Density-matrix conditions for an octahedron in the Hubbard model

The six sites have one orbital each, and the 12 bonds are 1–2–3–4–5, 1–4, 1–5, 1–6, 2–5, 2–6, 3–5, 3–6 and 4–6. The Hamiltonian is H = −t Σ hᵢⱼ + U Σ nᵢ↑nᵢ↓, where hᵢⱼ = Σσ (c†ᵢσ cⱼσ + h.c.) hops along a bond. Here t = 1 and U = 8, so energies are in units of t.

We bound E₀, the lowest energy of this finite lattice model with seven electrons and any spin, by minimizing ⟨H⟩ under conditions that every two-electron density matrix obeys. The dual solutions are verified in interval arithmetic.

Bounds are rounded outwards (lower ones down, upper ones up, after a tiny safety margin that can shift even round values). Gaps, gains and their percentages come from the printed numbers.

The one-electron levels are −4, 0 (three times) and 2 (twice), so seven free electrons leave an open shell, with five in the three orbitals at 0. The best determinant found, with Sᶻ = 5/2, gives E₀ ≤ 4.001 and a Lanczos vector of spin 1/2 over 300 determinants gives E₀ ≤ 3.755, a correlation energy of 0.246.

Averaged over spin rotations and the 48 permutations of the sites that preserve H, the one- and two-electron density matrices have 27 distinct entries, which fix ⟨H⟩ and are tied by ⟨Σnᵢ⟩ = 7 and ⟨c†c(Σnᵢ − 7)⟩ = 0. Condition D asks for ⟨A†A⟩ ≥ 0 for every combination A of products cc, which gives blocks of 21 singlet and 15 triplet pairs. Alone, it lets all 21 electron pairs take the ground state of two electrons with the one-body terms divided by 6. That energy is at least −1.1143 for a singlet and −0.6667 for a triplet, so E₀ ≥ 21×(−1.1143) = −23.4003. This puts 6.11 electrons in one orbital.

Q does the same for c†c†, and G for c†c less a constant, with 36 charge and 36 spin operators. T1 and T2 ask for ⟨A†A + AA†⟩ ≥ 0 with A made of ccc or of c†cc, in which three-electron terms cancel; T2 has 216 spin-½ and 90 spin-3/2 operators. Symmetry splits the blocks further.

conditions | largest block | seconds | E₀ ≥ | gap/correlation energy
DQ | 7 | 0.06 | 1.850 | 774%
DG | 8 | 0.06 | 1.479 | 925%
DQG | 8 | 0.1 | 2.669 | 441%
DQG + T1 | 12 | 0.1 | 3.117 | 259%
DQG + T2 terms within a bond | 14 | 0.09 | 2.737 | 414%
DQG + T2 terms on any two sites | 20 | 0.1 | 2.805 | 386%
DQG + T1 + T2 | 38 | 0.3 | 3.215 | 220%
DQG at Sᶻ = ½, without the spin average | 15 | 0.1 | 2.877 | 357%

The optima found violate the missing conditions by these lowest eigenvalues, for A with a unit vector of coefficients over distinct products of spin orbitals.

optimum | Q (singlet, triplet) | G (charge, spin) | T1 (spin ½, 3/2) | T2 (spin ½, 3/2)
D | −2.2, −2.2 | −2.3, −15 | −2.3, −2.3 | −15, −15
DQ | imposed | −0.20, −0.46 | −0.17, −0.096 | −0.49, −0.48
DG | −0.21, −0.0021 | imposed | −0.28, −0.0076 | −0.29, −0.090
DQG | imposed | imposed | −0.065, −0.0059 | −0.13, −0.056
DQG + T1 | imposed | imposed | imposed | −0.027, −0.020

A most violated T2 operator at the DQG optimum has 0%, 83% and 17% of its weight on one, two and three sites. Of the 0.546 that T1 and T2 gain together, T1 alone brings 82% and T2 within bonds 12%. Taking one block out of DQG lowers its unrounded bound by 1.190 for Q's singlets, 0.221 for G's spin block, 0.136 for D's singlets, 0.069 for G's charge block and 0.005 for Q's triplets, and by under 0.001 for D's triplets. Some of the uncertified optimal moments compare with the symmetry-averaged trial state's as follows.

moment | DQ | DQG | all five | trial state
⟨n₁↑n₁↓⟩ | 0.174 | 0.179 | 0.185 | 0.191
⟨h₁₂⟩ | 0.544 | 0.492 | 0.473 | 0.451
⟨S₁·S₂⟩ | −0.143 | −0.067 | −0.065 | −0.055
natural occupation 3 | 1.567 | 1.417 | 1.407 | 1.401
natural occupation 4 | 1.567 | 1.417 | 1.407 | 1.401
natural occupation 5 | 0.223 | 0.425 | 0.453 | 0.481

As the electron number N varies, the first three rungs give these lower bounds.

N | best determinant | trial spin | E₀ ≤ | DQ | DG | DQG | last gap/correlation energy
3 | −5.849 | 1/2 | −6.573 | −7.442 | −6.862 | −6.862 | 40%
4 | −5.154 | 0 | −5.936 | −7.176 | −6.450 | −6.432 | 63%
5 | −4.306 | 1/2 | −5.124 | −6.492 | −5.766 | −5.726 | 74%
6 | −1.930 | 0 | −2.449 | −3.966 | −3.311 | −3.101 | 126%
7 | 4.001 | 1/2 | 3.755 | 1.850 | 1.479 | 2.669 | 441%
8 | 11.251 | 0 | 10.089 | 9.211 | 7.801 | 10.000 | 7.7%
9 | 19.784 | 1/2 | 19.049 | 18.653 | 15.630 | 18.888 | 22%